A donor in a square quantum well in a strong magnetic field

A unit charge sits at the origin, and the electron is kept to 0 < z < 1 by hard walls, with no image forces. In effective atomic units the nonrelativistic electron has H = ½(p + A)² − 500 − 1/r, with A = 500(−y, x, 0), so B = 1000, and the lowest Landau level is at 0. In the 3D continuum, enclose E, the lowest level with L_z = −1.

Bounds, including those on constants and percentages, are rounded outwards (lower ones down, upper ones up), as are the least and greatest depths. Gaps and percentages come from the printed numbers.

Since 1/r ≤ 1/z, one-dimensional hydrogen gives E ≥ −1/2. Binding is measured from the empty well's lowest level, ½π² ≈ 4.934802.

The Landau level n costs 1000n. Let Vₙ(z) be the attraction's element between levels 0 and n. A unit charge at the origin has V₀ = √500·[(1 − 2ζ²)g + 2ζ]/2, with ζ = √500·|z| and g = √π exp(ζ²) erfc ζ. That peaks at ½√(500π) ≤ 19.9, where (Vₙ/V₀)² = 1/8, 3/64 and 25/1024 for n = 1, 2, 3, and falls as 1/|z| − 0.002/|z|³. On n ≥ 1, a computed matrix norm gives 1/r ≤ 0.73n√B, so the attraction and E use at most 0.73/√1000 + 4.9349/1000 ≤ 0.029 of those levels' cost. Completing the square on them puts E between the lowest levels of the 1D wells V₀ and
  W = V₀ + Y/0.971,  Y = Σ Vₙχₙ over all n ≥ 1.
Freezing z gives χₙ = Vₙ/(1000n), and Schur's test allows the smoothed χₙ = (1000n + ½p_z²)⁻¹Vₙ, taken on the whole line. The table's Y is summed from unrounded Vₙ.
z | axial attraction | V₀ | V₁ | V₂ | frozen Y | smoothed Y
0 | ∞ | 19.8 | 7.01 | 4.3 | 0.066 | 0.048
0.015 | 66.7 | 18.4 | 5.74 | 3.1 | 0.040 | 0.034
0.03 | 33.3 | 16.1 | 4.01 | 1.8 | 0.018 | 0.018
0.06 | 16.7 | 12.0 | 1.87 | 0.58 | 0.0037 | 0.0045
0.12 | 8.33 | 7.43 | 0.509 | 0.078 | 2.6e-4 | 3.4e-4
0.3 | 3.33 | 3.26 | 0.0477 | 0.0017 | 2.3e-6 | 2.4e-6

The nodes of u″ = −q²u, q² = 2(depth + ε), count the levels below ε. Take ε = 2.23 with the frozen W's greatest depth in each step, and ε = 2.69 with V₀'s least. Start from u(0) = 0, and carry q and u′/u unrounded.
z | greatest | q | final u′/u | least | q | final u′/u
0 to 0.07 | 19.9 | 6.65 | 13.2 | 10.9 | 5.21 | 13.6
0.07 to 0.11 | 11 | 5.14 | 7.91 | 7.95 | 4.61 | 8.24
0.11 to 0.15 | 7.98 | 4.52 | 5.37 | 6.15 | 4.20 | 5.65
0.15 to 0.18 | 6.18 | 4.10 | 4.18 | 5.23 | 3.98 | 4.42
0.18 to 0.22 | 5.26 | 3.87 | 3.06 | 4.36 | 3.75 | 3.27
0.22 to 0.26 | 4.39 | 3.64 | 2.25 | 3.73 | 3.58 | 2.43
0.26 to 0.3 | 3.75 | 3.46 | 1.62 | 3.26 | 3.45 | 1.78
0.3 to 0.34 | 3.28 | 3.32 | 1.11 | 2.88 | 3.34 | 1.24
0.34 to 0.38 | 2.9 | 3.20 | 0.666 | 2.59 | 3.25 | 0.776
0.38 to 0.44 | 2.61 | 3.11 | 0.0749 | 2.24 | 3.14 | 0.170
0.44 to 0.5 | 2.26 | 3.00 | −0.468 | 1.97 | 3.05 | −0.392
0.5 to 0.55 | 1.99 | 2.91 | −0.914 | 1.8 | 3.00 | −0.861
0.55 to 0.63 | 1.82 | 2.85 | −1.70 | 1.57 | 2.92 | −1.67
0.63 to 0.74 | 1.59 | 2.76 | −3.18 | 1.34 | 2.84 | −3.20
0.74 to 1 | 1.35 | 2.68 | −750 | 0.997 | 2.72 | 1370 (after a node)
With 0 and 1 nodes, 2.23 ≤ E ≤ 2.69.

With fine steps, and χ₁ to χ_N smoothed and used in the trial f(z)(|0⟩ + Σχₙ|n⟩):
N | lower | upper | gap/binding | seconds
0 | 2.48165 | 2.48190 | 0.010% | 0.09
1 | 2.48165 | 2.48187 | 0.0090% | 0.1
3 | 2.48165 | 2.48187 | 0.0090% | 0.1
Relative gaps use the electron's binding energy at the best upper bound, 2.452932. The adiabatic approximation, which keeps V₀ alone, has its level between 2.48170 and 2.48190. So the fine steps account for a gap of at most 0.0082%, and that approximation misses at most 0.011% of the binding. The binding energy is overstated 2.2 times by 1/r ≤ 1/z.

The adiabatic state has ⟨V₀⟩ ≈ 2.55, ⟨z⟩ ≈ 0.47 and √⟨z²⟩ ≈ 0.507 (uncertified), and rms distance from the axis √(4/1000) ≈ 0.0632.

Varying B:
B | lower | upper
1000 | 2.48165 | 2.48187
3000 | 2.42219 | 2.42241
7000 | 2.39893 | 2.39915
15000 | 2.38745 | 2.38768
30000 | 2.38154 | 2.38176